Choosing moments to bound the energy of a seven-site cluster with nine bonds in the Hubbard model

The seven sites have one orbital each, and the nine bonds are 1–2–3–4–5, 1–3, 1–5, 1–6, 2–7 and 3–6. The Hamiltonian is H = −t Σ hᵢⱼ + U Σ nᵢ↑nᵢ↓, where hᵢⱼ = Σσ (c†ᵢσ cⱼσ + h.c.) hops along a bond. Here t = 1 and U = 8, so energies are in units of t.

E₀ is the lowest energy of this finite lattice model with nine electrons. Which of 10 families of constraints raise a lower bound on it most cheaply?

Bounds are rounded outwards (lower ones down, upper ones up), and in the table of candidates, shares between 1.5% and 2% are rounded down. Unless stated otherwise, gaps and percentages come from the printed numbers.

The one-electron levels are −2.9537, −1, −0.5659, 0, 0.6349, 1.8847 and 2, so nine free electrons leave an open shell, with one in the orbital at 0.6349, at a total of −8.40. With the interaction, the best determinant found gives E₀ ≤ 11.6948, and a Lanczos vector of spin 1/2 over 735 determinants gives E₀ ≤ 10.6273. Their difference, 1.0675, serves as the correlation energy.

A ground state chosen with total Sᶻ = ½ makes the matrix ⟨A†B⟩ positive semidefinite for A, B in any list of operators, and has ⟨A†(Σnᵢ − 9)⟩ = ⟨A†(Sᶻ − ½)⟩ = 0, so the least ⟨H⟩ under these conditions is a lower bound. The first list has 1, cᵢσ, nᵢ, nᵢ↑nᵢ↓, cᵢ↑cᵢ↓, the spins Sᵢ and their adjoints. Averaging over the symmetry (1↔3, 4↔5) leaves 178 unknown moments, and the bound is 7.5956. No state has the optimal moments found. They make site 1 empty, single and double with probabilities p₀ = 0.000, p₁ = 0.860 and p₂ = 0.140, for which Cauchy–Schwarz limits √(⟨h₁₂⟩² + ⟨h₁₃⟩² + ⟨h₁₅⟩² + ⟨h₁₆⟩²) to √(8p₁)(√p₀ + √p₂) = 0.98, yet they have √(0.809² + 0.280² + 1.268² + 0.911²) = 1.78.

At site 2 the equations of motion are
  [c₂↑, H] = −c₁↑ − c₃↑ − c₇↑ + 8n₂↓c₂↑,
  [n₂↓c₂↑, H] = 8n₂↓c₂↑ − (n₂↓c₁↑ − S⁻₂c₁↓ + c†₁↓c₂↑c₂↓) − (n₂↓c₃↑ − S⁻₂c₃↓ + c†₃↓c₂↑c₂↓) − (n₂↓c₇↑ − S⁻₂c₇↓ + c†₇↓c₂↑c₂↓).
They suggest some of these 10 candidates, each taken together with adjoints, spin-rotated images and i ↔ j:
- Hubbard operators: nᵢ↓cᵢ↑ on the 7 sites
- bond hops: c†ᵢσ cⱼσ′ on the 9 bonds
- spin-dressed electrons: Sᶻᵢcⱼ↑ + S⁻ᵢcⱼ↓ on the 9 bonds
- charge-dressed electrons: nᵢcⱼ↑ on the 9 bonds
- pair-dressed holes: c†ⱼ↓cᵢ↑cᵢ↓ on the 9 bonds
- spin-3/2 operators: S⁺ᵢcⱼ↓ on the 9 bonds
- spin twists: Sᵢ×Sⱼ on the 9 bonds
- distant spin dressings: Sᶻᵢcₖ↑ + S⁻ᵢcₖ↓ on the 9 pairs i, k two bonds apart
- two-site density matrices: ρ ⪰ 0 on the 9 bonds
- three-site density matrices: ρ ⪰ 0 on the 14 connected triples

Each round tries every candidate left. The table gives the share of the remaining gap that it closes, and in brackets the moments that it adds. Of those that close at least 2% and a third of the round's largest share, the best per added moment is kept. A row ends when its family is kept. We stop after six rounds. Figures for sets whose bounds aren't printed use unrounded values.

candidate | round 1 | round 2 | round 3 | round 4 | round 5 | round 6
Hubbard operators | 68% (74) | 64% (42)
bond hops | 67% (382) | 53% (362) | 7% (362) | 4% (290) | 1.9% (246) | 0.3% (182)
spin-dressed electrons | 0% (278) | 19% (246) | 57% (332)
charge-dressed electrons | 9% (254) | 16% (222) | 21% (302) | 28% (459)
pair-dressed holes | 43% (228) | 22% (208) | 10% (300) | 16% (467) | 23% (583) | 25% (413)
spin-3/2 operators | 0% (405) | 2% (377) | 3% (463) | 16% (468) | 17% (601) | 14% (471)
spin twists | 0% (66) | 1.6% (66) | <0.1% (66) | <0.1% (56) | <0.1% (56) | 0% (24)
distant spin dressings | 0% (277) | 3% (277) | 18% (333) | 26% (570) | 26% (707) | 23% (647)
two-site density matrices | 43% (32)
three-site density matrices | 82% (1244) | 68% (1212) | 50% (1182) | 36% (988) | 32% (806)

round | added | moments | largest block | seconds for the kept set | E₀ ≥ | gap/correlation energy
1 | two-site density matrices | 210 | 14 | 0.09 | 8.9108 | 161%
2 | Hubbard operators | 252 | 14 | 0.1 | 10.0041 | 58%
3 | spin-dressed electrons | 584 | 20 | 0.6 | 10.3596 | 25%
4 | charge-dressed electrons | 1043 | 30 | 1.5 | 10.4333 | 18%
5 | three-site density matrices | 1849 | 30 | 6.6 | 10.4945 | 12%
6 | pair-dressed holes | 2262 | 40 | 9.7 | 10.5282 | 9.3%

The spin-dressed electrons work together with the two-site density matrices: they raise the bound by under 0.001 in round 1, but by 0.327 in round 2. Once the Hubbard operators are in, the gain from bond hops falls from 0.903 to 0.041. Leaving one family out of the final set multiplies its gap by 1.00 (two-site density matrices), 2.0 (Hubbard operators), 2.2 (spin-dressed electrons), 1.44 (charge-dressed electrons), 1.50 (three-site density matrices) and 1.34 (pair-dressed holes).

Here are some uncertified moments of the optima found, beside the symmetry-averaged trial state's. Spin correlations are left out where the energy needn't fix them yet.

moment | round 1 | round 2 | round 6 | trial state
⟨n₁⟩ | 1.213 | 1.259 | 1.289 | 1.301
⟨n₂⟩ | 1.198 | 1.315 | 1.288 | 1.283
⟨n₄⟩ | 1.444 | 1.366 | 1.353 | 1.363
⟨n₆⟩ | 1.206 | 1.190 | 1.245 | 1.247
⟨n₇⟩ | 1.282 | 1.244 | 1.181 | 1.143
⟨n₁↑n₁↓⟩ | 0.233 | 0.275 | 0.315 | 0.328
⟨n₂↑n₂↓⟩ | 0.209 | 0.332 | 0.310 | 0.307
⟨n₄↑n₄↓⟩ | 0.453 | 0.378 | 0.369 | 0.379
⟨n₆↑n₆↓⟩ | 0.217 | 0.200 | 0.254 | 0.258
⟨n₇↑n₇↓⟩ | 0.288 | 0.250 | 0.189 | 0.152
⟨h₁₂⟩ | 0.909 | 0.679 | 0.654 | 0.653
⟨h₁₃⟩ | 0.365 | 0.338 | 0.296 | 0.268
⟨h₁₅⟩ | 0.998 | 0.898 | 0.900 | 0.914
⟨h₁₆⟩ | 0.900 | 0.703 | 0.661 | 0.663
⟨h₂₇⟩ | 0.754 | 0.865 | 0.808 | 0.793
⟨S₁·S₂⟩ | – | – | −0.059 | −0.067
⟨S₁·S₃⟩ | – | – | 0.024 | 0.032
⟨S₁·S₅⟩ | – | – | −0.216 | −0.224
⟨S₁·S₆⟩ | – | – | −0.088 | −0.097

The mean occupations per one-electron orbital, each rounded on its own, are:

level | round 1 | round 2 | round 6 | trial state
−2.9537 | 1.980 | 1.991 | 1.912 | 1.897
−1.0000 | 1.850 | 1.933 | 1.829 | 1.807
−0.5659 | 1.972 | 1.709 | 1.762 | 1.777
0.0000 | 1.895 | 1.636 | 1.724 | 1.769
0.6349 | 1.142 | 0.984 | 1.080 | 1.074
1.8847 | 0.106 | 0.399 | 0.377 | 0.367
2.0000 | 0.055 | 0.349 | 0.317 | 0.308

With the multipliers checked in interval arithmetic, the families kept give 10.5282 ≤ E₀ ≤ 10.6273. For other values of U, here is the bracket with the first list and Hubbard operators, and the share of it that one more family closes.

U | −8 | −2 | 1 | 2 | 4 | 16
E₀ ≤ | −36.103 | −14.478 | −5.642 | −3.040 | 1.794 | 27.211
E₀ ≥ | −37.300 | −14.829 | −5.715 | −3.265 | 1.241 | 25.948
bond hops | 12% | 31% | 26% | 28% | 29% | 20%
spin-dressed electrons | 15% | 37% | 68% | 68% | 69% | 68%
charge-dressed electrons | 37% | 51% | 53% | 48% | 46% | 44%
pair-dressed holes | 28% | 39% | 38% | 32% | 24% | 7%
spin-3/2 operators | 7% | 5% | 8% | 7% | 7% | 3%
spin twists | 0% | 0% | 0% | 0% | 0% | 0%
distant spin dressings | 7% | 15% | 41% | 38% | 31% | 13%
two-site density matrices | 25% | 30% | 27% | 28% | 32% | 35%
three-site density matrices | 62% | 61% | 60% | 60% | 63% | 70%